Solvable potentials from below for a well between two plateaus

(a) A particle on the line has H = −d²/dx² + V with V = 20 tanh⁴x + (1/2) tanh²x − (1/2) tanh x (ħ²/2m = 1). E₀ < E₁ < … are its levels. Bound the first levels from below, each by its own solvable potential, and enclose the spacing E₁ − E₀.
(b) As in (a), with V = 60 tanh⁴x + (1/2) tanh²x − (1/2) tanh x.

Bounds are rounded outwards (lower ones down, upper ones up). Percentages and bounds on E₁ − E₀ come from the rounded numbers as printed.

(a) Put t = tanh x ∈ (−1, 1), so that t′ = 1 − t² and V = 20t⁴ + t²/2 − t/2, which tends to 21 on the left and 20 on the right.

By the min–max principle, V ≥ V₀ + C everywhere puts each level at least C above the matching level of V₀. The best V₀ can differ for each n.

Level n = 0. The Rosen–Morse potential V₀ = 6t² − t/2 has levels eₙ = 6 − (2 − n)² − (1/16)/(2 − n)² while 2 − n > 1/2, and a continuum from 11/2. Since
  V − V₀ + 2/5 = 20t⁴ − 11t²/2 + 2/5 = 20(t² − 11/80)² + 7/320 ≥ 0
min–max gives E₀ ≥ 127/64 − 2/5 = 507/320.

Level n = 1. The Rosen–Morse potential V₀ = 130t²/9 − 4t/9 has levels eₙ = 130/9 − (10/3 − n)² − (4/81)/(10/3 − n)² while 10/3 − n > √2/3, and a continuum from 14. Since
  V − V₀ + 5/2 = 20t⁴ − 251t²/18 − t/18 + 5/2 = 20(t² − 7/20)² + (1/18)(t − 1/2)² + 13/360 ≥ 0
min–max gives E₁ ≥ 3965/441 − 5/2 = 5725/882.

Level n = 2. The Rosen–Morse potential V₀ = 20t² − 2t/5 has levels eₙ = 20 − (4 − n)² − (1/25)/(4 − n)² while 4 − n > √5/5, and a continuum from 98/5. Since
  V − V₀ + 29/6 = 20t⁴ − 39t²/2 − t/10 + 29/6 = (t − 7/10)²[20(t + 7/10)² + 19/310] + (6/155)(t − 11/60)² ≥ 0
min–max gives E₂ ≥ 1599/100 − 29/6 = 3347/300.

Upper bounds. The eigenvalues of H on any two-dimensional subspace, its Ritz values, lie above E₀ and E₁ in turn. Take φ = (sech x)^(8/3) and the orthogonal χ = tφ. Matrix elements are taken as (g, Hh) = ∫(g′h′ + Vgh). Averaging over the normalized φ², (n + 16/3)⟨tⁿ⁺¹⟩ = n⟨tⁿ⁻¹⟩, so ⟨t⟩ = 0, ⟨t²⟩ = 3/19, ⟨t³⟩ = 0, ⟨t⁴⟩ = 27/475, ⟨t⁵⟩ = 0 and ⟨t⁶⟩ = 81/2945. Then
  (φ, Hφ) = ⟨20t⁴ + 137t²/18 − t/2⟩ = 108/95 + 137/114 = 1333/570
  (φ, Hχ) = ⟨20t⁵ + 185t³/18 − t²/2 − 8t/3⟩ = −3/38
  (χ, Hχ) = ⟨20t⁶ + 251t⁴/18 − t³/2 − 22t²/3 + 1⟩ = 324/589 + 753/950 − 22/19 + 1 = 34893/29450
  ‖χ‖² = ⟨t²⟩ = 3/19
The Ritz values solve (E − 1333/570)(E − 11631/1550) = 3/76, so E₀ ≤ 434791/88350 − √((114088/44175)² + 3/76) < 2.34 and E₁ ≤ 434791/88350 + √((114088/44175)² + 3/76) < 7.52.

So 1.58 ≤ E₀ ≤ 2.34 and 6.49 ≤ E₁ ≤ 7.52, which gives 4.15 ≤ E₁ − E₀ ≤ 5.94. Numerically (not certified) the levels are 2.278, 7.452 and 12.696, so the lower bounds 1.58, 6.49 and 11.15 miss by 13%, 19% and 30% of the first spacing.

(b) Put t = tanh x ∈ (−1, 1), so that t′ = 1 − t² and V = 60t⁴ + t²/2 − t/2, which tends to 61 on the left and 60 on the right.

Level n = 0. The Rosen–Morse potential V₀ = 12t² − 3t/5 has levels eₙ = 12 − (3 − n)² − (9/100)/(3 − n)² while 3 − n > √30/10, and a continuum from 57/5. Since
  V − V₀ + 5/8 = 60t⁴ − 23t²/2 + t/10 + 5/8 = 60(t² − 1/10)² + (1/2)(t + 1/10)² + 1/50 ≥ 0
min–max gives E₀ ≥ 299/100 − 5/8 = 473/200.

Level n = 1. The Rosen–Morse potential V₀ = 30t² − t/2 has levels eₙ = 30 − (5 − n)² − (1/16)/(5 − n)² while 5 − n > 1/2, and a continuum from 59/2. Since
  V − V₀ + 11/3 = 60t⁴ − 59t²/2 + 11/3 = 60(t² − 59/240)² + 13/320 ≥ 0
min–max gives E₁ ≥ 3583/256 − 11/3 = 7933/768.

Level n = 2. The Rosen–Morse potential V₀ = 42t² has levels eₙ = 42 − (6 − n)² while 6 − n > 0, and a continuum from 42. Since
  V − V₀ + 15/2 = 60t⁴ − 83t²/2 − t/2 + 15/2 = 60(t² − 7/20)² + (1/2)(t − 1/2)² + 1/40 ≥ 0
min–max gives E₂ ≥ 26 − 15/2 = 37/2.

Upper bounds. Take φ = sech⁵x and the orthogonal χ = tφ. Averaging over the normalized φ², (n + 10)⟨tⁿ⁺¹⟩ = n⟨tⁿ⁻¹⟩, so ⟨t⟩ = 0, ⟨t²⟩ = 1/11, ⟨t³⟩ = 0, ⟨t⁴⟩ = 3/143, ⟨t⁵⟩ = 0 and ⟨t⁶⟩ = 1/143. Then
  (φ, Hφ) = ⟨60t⁴ + 51t²/2 − t/2⟩ = 180/143 + 51/22 = 93/26
  (φ, Hχ) = ⟨60t⁵ + 61t³/2 − t²/2 − 5t⟩ = −1/22
  (χ, Hχ) = ⟨60t⁶ + 73t⁴/2 − t³/2 − 12t² + 1⟩ = 60/143 + 219/286 − 12/11 + 1 = 313/286
  ‖χ‖² = ⟨t²⟩ = 1/11
The Ritz values solve (E − 93/26)(E − 313/26) = 1/44, so E₀ ≤ 203/26 − √((55/13)² + 1/44) < 3.6 and E₁ ≤ 203/26 + √((55/13)² + 1/44) < 12.1.

So 2.3 ≤ E₀ ≤ 3.6 and 10.3 ≤ E₁ ≤ 12.1, which gives 6.7 ≤ E₁ − E₀ ≤ 9.8. Numerically (not certified) the levels are 3.52, 11.92 and 21.56, so the lower bounds 2.3, 10.3 and 18.5 miss by 15%, 19% and 36% of the first spacing.